Young-diagram inequalities for the SU(4) J₁–J₂–J₃ chain

For each n ∈ ℤ, the site aₙ has four states (colours), P swaps two sites, and

H = Σₙ [−2 P(aₙ, aₙ₊₁) + 3 P(aₙ, aₙ₊₂) + 4 P(aₙ, aₙ₊₃)].

Bound the ground-state energy per site, e, in exact rationals.

Bounds are rounded outwards (lower ones down, upper ones up), but values after ≈ are rounded to the nearest. The gap and percentages come from the printed bounds.

Averaged over n, let x = ⟨P(aₙ, aₙ₊₁)⟩, y = ⟨P(aₙ, aₙ₊₂)⟩ and z = ⟨P(aₙ, aₙ₊₃)⟩, so that e = −2x + 3y + 4z. A block here is two groups of sites, with one coupling inside each and one between them. The sum P(A) of all swaps in a group equals Σ(column − row) over the boxes of its Young diagram, which has at most four rows and is written by row lengths. The swaps across are P(A; B) = P(A ∪ B) − P(A) − P(B), and α⊗β → γ gives the diagrams of A, B and A ∪ B. A block's lowest level is a linear inequality on the means, and a linear program combines these.

Single bonds give x ≤ 1, y ≥ −1 and z ≥ −1, so e ≥ −2 − 3 − 4 = −9.

Blocks of three sites:
- −2P(a₁, a₃; a₂) + P(a₁, a₃) is least for [11]⊗[1] → [21], at −2(0 + 1) + (−1) = −3, tied with [2]⊗[1] → [3], so −4x + y ≥ −3 (the last optimum had −5).
- 2P(a₁, a₂; a₄) − P(a₁, a₂) is least for [11]⊗[1] → [111], at 2(−3 + 1) − (−1) = −3, tied with [2]⊗[1] → [21], so −x + 2y + 2z ≥ −3 (was −5).
Then e = (1/7)(−4x + y) + (10/7)(−x + 2y + 2z) + (8/7)z ≥ −3/7 − 30/7 − 8/7 = −41/7 ≈ −5.8571. An optimal point is x = 5/7, y = −1/7, z = −1. Such blocks of four, five or six gain nothing in x, y and z alone.

Bring in the uncoupled p = ⟨P(aₙ, aₙ₊₄)⟩ and q = ⟨P(aₙ, aₙ₊₆)⟩, which must cancel in the end:
- 2P(a₁, a₂, a₇; a₄, a₅) − P(a₄, a₅) is least for [111]⊗[2] → [2111], at 2(−5 + 3 − 1) − 1 = −7, tied with [21]⊗[11] → [2111] and [21]⊗[2] → [221], so −x + 4y + 6z + 2p ≥ −7.
- 3P(a₃, a₄, a₇; a₁) − P(a₃, a₄, a₇) is least for [111]⊗[1] → [1111], at 3(−6 + 3) − (−3) = −6, tied with [21]⊗[1] → [211] and [3]⊗[1] → [31], so −x + 3y + 2z − p + 3q ≥ −6.
- 2P(a₁, a₇; a₄) − P(a₁, a₇) is least for [11]⊗[1] → [111], at 2(−3 + 1) − (−1) = −3, tied with [2]⊗[1] → [21], so 4z − q ≥ −3.
Then e = (7/41)(−4x + y) + (48/41)(−x + 2y + 2z) + (2/41)(−x + 4y + 6z + 2p) + (4/41)(−x + 3y + 2z − p + 3q) + (12/41)(4z − q) ≥ −21/41 − 144/41 − 14/41 − 24/41 − 36/41 = −239/41 ≈ −5.8293. An optimal point is x = 29/41, y = −7/41, z = −40/41, p = 5/41, q = −37/41.

All two-group blocks of up to six among seven consecutive sites, with 6 unknowns, stay at −239/41. The uncoupled p and q were picked with hindsight, by trying subsets of the means in this program's certificate.

From above, take products of antisymmetrized blocks. A swap is −1 inside one, and between blocks its mean is the chance of equal colours. Periods of 1, 2, 3 and 4 sites were searched.
- Single sites, repeated every four sites: give colour 1 to a₁, colour 2 to a₂, colour 3 to a₃ and colour 4 to a₄. Then x = 0, y = 0 and z = 0, so e ≤ 0.
- Pairs, repeated every four sites: antisymmetrize a₁a₄ in colours {1, 2} and a₃a₆ in colours {3, 4}. Then x = (2×0 + 2×1/2)/4 = 1/4, y = 0 and z = (−2×1 + 2×0)/4 = −1/2, so e ≤ −5/2 = −2.5.
- Up to four sites: nothing lower was found.

Numerically, weighted clusters of 8 sites certify e ≥ −5.094 (5 s), and a matrix-product state of bond dimension 32 certifies e ≤ −3.639 (4 s). The gap between the rational bounds −239/41 and −5/2 is 3.33, about 68% of the best upper bound's depth below the infinite-temperature energy of 1.25.

The matrix-product state has x = 0.306, y = −0.304, z = −0.529, p = 0.228 and q = 0.015 (uncertified).

With coupling J on the z bonds, e = −2x + 3y + Jz. Leaving out the uncoupled pairs, the inequalities above give:

J | optimal x, y, z | e ≥
0 to 20/7 | 1/2, −1, −1/4 | −4 − (1/4)J
20/7 to 12 | 5/7, −1/7, −1 | −13/7 − J